Lowest energy at 3/2 flux quanta per cell in a rectangular lattice with plane group pm

A spinless charge in the infinite plane has H = (−i∇ − A)² + V, with

V = −0.05 C₁ + 0.05 C₂ − 0.05 C₃
C₁ = cos y
C₂ = cos x
C₃ = cos x sin y

The coordinates are the phases bᵢ·r of the cell's reciprocal basis, so ∇² = ∂x² + 0.75∂y², with energies in units of ħ²b₁²/2m. Reciprocal vectors G = (h, j) have integer entries, and |G|² = h² + 0.75j². Lengths are in units of 1/b₁. The field B = curl A is uniform, and B times the cell's area is 2π × 3/2. Bound the bottom E₀ of the spectrum.

Bounds are rounded outwards (lower ones down, upper ones up) unless marked ≈, and the factors exp(−X/2) and √(1 − exp(−X)) below are rounded up. Percentages come from the printed numbers.

The cell's area is 4π²/√0.75, so B ≈ 0.20674834, and without V the Landau levels are (2n + 1)B. Term by term V ≥ −(0.05×1 + 0.05×1 + 0.05×1) = −0.15, and subdividing the cell proves V ≥ v = −0.121. Hence E₀ ≥ B + v ≥ 0.0857. By the diamagnetic inequality, E₀ is also at least its value with no field, which plane waves put above −0.0033. To mix the two, let K = (−i∇ − A)² ≥ B and write H = 0.9K + (0.1K + V). The bracket is at least the bottom of −0.1∇² + V, which plane waves put above −0.0298. So E₀ ≥ 0.9B − 0.0298 ≥ 0.1562, better than either.

Let P project on the lowest Landau level. It turns a wave exp(iG·r) into exp(−X/2) times a unitary, with X = |G|²/2B. These are the waves of V and V²:

wave | G² | sum of coefficients' sizes ≤ | X | exp(−X/2) ≤
C₁ | 0.75 | 1 | 1.814 | 0.404
C₂ | 1 | 1 | 2.42 | 0.299
C₃ | 1.75 | 1 | 4.23 | 0.121
C₄ = sin y | 0.75 | 1 | 1.814 | 0.404
C₅ = cos x cos y | 1.75 | 1 | 4.23 | 0.121
C₆ = cos 2y | 3 | 1 | 7.26 | 0.027
C₇ = cos 2x | 4 | 1 | 9.67 | 0.008
C₈ = cos x sin 2y | 4 | 1 | 9.67 | 0.008
C₉ = cos 2x sin y | 4.75 | 1 | 11.5 | 0.004
C₁₀ = cos 2x cos 2y | 7 | 1 | 16.9 | 0.001

So ‖PVP‖ ≤ 0.05×0.404 + 0.05×0.299 + 0.05×0.121 = 0.0412. Each wave leaks out of the level with amplitude √(1 − exp(−X)), so the squared coupling to higher levels is at most (0.05×0.915 + 0.05×0.955 + 0.05×0.993)² ≤ 0.02050. It's also at most ‖PV²P‖, and
V² = 0.003125 − 0.0025 C₄ − 0.005 C₅ + 0.000625 C₆ + 0.001875 C₇ + 0.0025 C₈ − 0.0025 C₉ − 0.000625 C₁₀
makes that at most 0.003125 + 0.0025×0.404 + 0.005×0.121 + 0.000625×0.027 + 0.001875×0.008 + 0.0025×0.008 + 0.0025×0.004 + 0.000625×0.001 ≤ 0.00481. The two blocks of H are at least B − 0.0412 ≥ 0.16554 and 3B + v ≥ 0.49924. The 2×2 matrix with that diagonal and squared coupling 0.00481 gives E₀ ≥ 0.1516, which is no improvement. From above, the level's Gaussian state damps each wave by exp(−X). Centred at (1, 0)π, where C₁ ≈ 1.00, C₂ ≈ −1.00 and C₃ ≈ 0, it gives E₀ ≤ 0.1942.

The unitaries for (1, 0) and (0, 1) commute up to exp(±2πi × 2/3), so they reduce to 3×3 clock and shift matrices, times phases exp(iθ₁) and exp(iθ₂). Now let P keep N levels. At each θ, Ritz's method gives an upper bound. Any E < (2N + 1)B + v is a lower one if no eigenvalue falls below it on subtracting [PV²P − (PVP)²]/[(2N + 1)B + v − E] (Schur). The best state's energy is stationary in θ, so a grid of half-spacing δ misses it by at most ½Σ|V(G)|(|h| + |j|)²δ² ≈ 0.150δ², an allowance that the lower bounds include.

N | (2N + 1)B + v | E₀ ≥ | E₀ ≤ | width/(B − E₀) | allowance for θ | time
1 | 0.50 | 0.1745 | 0.1822 | 29% | 5.6×10⁻⁵ | 0.5 s
2 | 0.91 | 0.1787 | 0.1821 | 13% | 5.6×10⁻⁵ | 0.6 s
4 | 1.74 | 0.17985 | 0.18048 | 2.4% | 6.3×10⁻⁶ | 0.8 s
8 | 3.39 | 0.179981 | 0.180003 | 0.082% | 6.3×10⁻⁶ | 1.2 s
20 | 8.36 | 0.1799833 | 0.1799896 | 0.024% | 6.3×10⁻⁶ | 3.4 s

So 0.1799833 ≤ E₀ ≤ 0.1799896, and the lattice lowers the energy by between 0.0267587 and 0.0267651. The lowest level's upper bound alone finds 92% of the proved 0.0267587. At other fields:

flux quanta | B | E₀ | B − E₀
0 | 0 | [−0.0033, −0.0032] | [0.0032, 0.0033]
1 | 0.13783 | [0.1146, 0.1148] | [0.0230, 0.0233]
3/2 | 0.20674834 | [0.1799833, 0.1799896] | [0.0267587, 0.0267651]
4 | 0.55133 | [0.4995, 0.4997] | [0.0516, 0.0519]